Ground state of 25 particles with the Coulomb repulsion 1/r in a 2D harmonic trap

25 identical classical particles move in 2 dimensions, each with the energy U = ρ²/2 at distance ρ from the centre. Each of the 300 pairs adds v = 1/r, with r the straight-line distance. Enclose the lowest energy E₀ over all configurations.

Bounds are rounded outwards (lower ones down, upper ones up). Gaps come from the printed bounds.

The tangent in r² at r = 2.93 gives v ≥ 0.51194 − 0.019878r² (rounded outwards). As Σ_pairs r² ≤ 25 Σρ², each particle is left with U − 0.49695ρ² ≥ 0, and E₀ ≥ 153.5. A regular 25-gon at ρ = 2.37 has the distances 0.594, 1.179, 1.745, 2.284, 2.786, 3.245, 3.652, 4.002, 4.289, 4.508, 4.656, 4.731. Unrounded, they give v = 1.683, 0.8483, 0.5731, 0.4379, 0.3589, 0.3082, 0.2738, 0.2499, 0.2332, 0.2218, 0.2148, 0.2114, with U = 2.80845, so E₀ ≤ 210.6.

The best of 600 numerical descents (one mirror line), with its particles grouped by ρ, and with distances and energies from the unrounded positions:
particles | ρ | azimuths φ (°) | nearest r | ΣU | Σv within
3 | 0.63 to 0.65 | 56 175 297 | 1.105 | 0.6124 | 2.7111
9 | 1.49 to 1.74 | 36 76 115 155 196 236 276 317 356 | 1.1 to 1.12 | 12.2211 | 18.1149
13 | 2.7 to 2.84 | 0 27 56 85 112 138 168 195 223 249 276 304 333 | 1.13 to 1.29 | 49.8080 | 26.1441
Pairs between rows add 17.0578 (1 with 2), 14.2829 (1 with 3), 46.9721 (2 with 3). The total, verified and rounded up, gives E₀ ≤ 187.925.

Let K(x, x′) = Σ_m K_m(ρ, ρ′) cos m(φ − φ′). If each K_m is a positive semidefinite form in a few functions of ρ, then Σ_ij K, with i = j included, is a sum of squares. Subtracting it and sharing the one-body terms among the pairs gives E₀ ≥ 300 min [v − 2K(x, x′) + W(x) + W(x′)] with W = [U − K(x, x)]/24. With functions adapted to the trial configuration above, a semidefinite program picks K at sampled positions, and the minimum is then bounded rigorously on small cells, and far out by the growth of U. Its dual, the relaxed optimum, is a pair distribution that no configuration need have. The table gives its (uncertified) particle count and mean ρ in zones cut midway between the rows above. Gaps are relative to 25a|v′(a)| = 22.1, with a = 1.13 the median nearest distance.
functions for m = 0, 1, … | relaxed optimum | lower bound | gap | seconds
4 2 1 1 1 | 0.33 at 0.58, 18.08 at 1.63, 6.59 at 2.91 | 176.0 | 54% | 6.9
5 3 2 2 2 1 1 1 | 5.7 at 0.91, 5.92 at 1.99, 13.38 at 2.57 | 183.62 | 19% | 7.3
6 5 4 4 3 3 2 2 1 1 1 | 1.9 at 0.42, 8.54 at 1.47, 14.56 at 2.68 | 187.362 | 2.5% | 6.7
8 7 6 6 5 5 4 4 3 3 2 2 2 1 1 1 1 | 3.27 at 0.68, 8.66 at 1.66, 13.07 at 2.76 | 187.826 | 0.45% | 12
11 9 8 8 8 7 7 6 6 5 5 4 4 4 3 3 2 2 2 2 1 1 1 | 3.02 at 0.64, 8.8 at 1.64, 13.18 at 2.76 | 187.852 | 0.33% | 27

A harmonic costs nothing on a thin ring where its own sum vanishes. On the trial's largest row, the unrounded angles give Σ_ij cos m(φ − φ′) = 0.01, 0.0003, 0.09, 0.05, 0.001, 0.03, 0.02, 4×10⁻⁶, 0.31, 0.91, 0.02, 0.89, 162.07, 1.43 for m = 1 to 14. Of the best kernel's gap of 0.073 (with shares from unrounded values), 14% is the trial's Σ_ij K, led by m = 9 (5%). Passing from sampled positions to whole cells loses 67%, and the rest is pairs above the minimum.

The number n of particles with ρ < 2.1875 is 12 in the trial and 11.82 in the best kernel's relaxed optimum. Once n is fixed, pairs with two, one or no particles there can have separate minima. For n = 12 a new kernel gives 66 × 0.626809 + 156 × 0.626263 + 78 × 0.625611 ≥ 187.864. One more kernel is made for n = 0 to 11 together and one for n = 13 to 25 together (99 s in all), and each n takes the best bound from any kernel, the earlier ones included:
n | E, at least
0 to 9 | 187.996
10 | 187.943
11 | 187.889
12 | 187.864
13 | 187.899
14 | 187.950
15 to 25 | 188.002
Bounds above 187.925 rule out all but n = 11 to 13 for a ground state. In all, 187.864 ≤ E₀ ≤ 187.925, a gap of 0.28% against the tangent's 156%.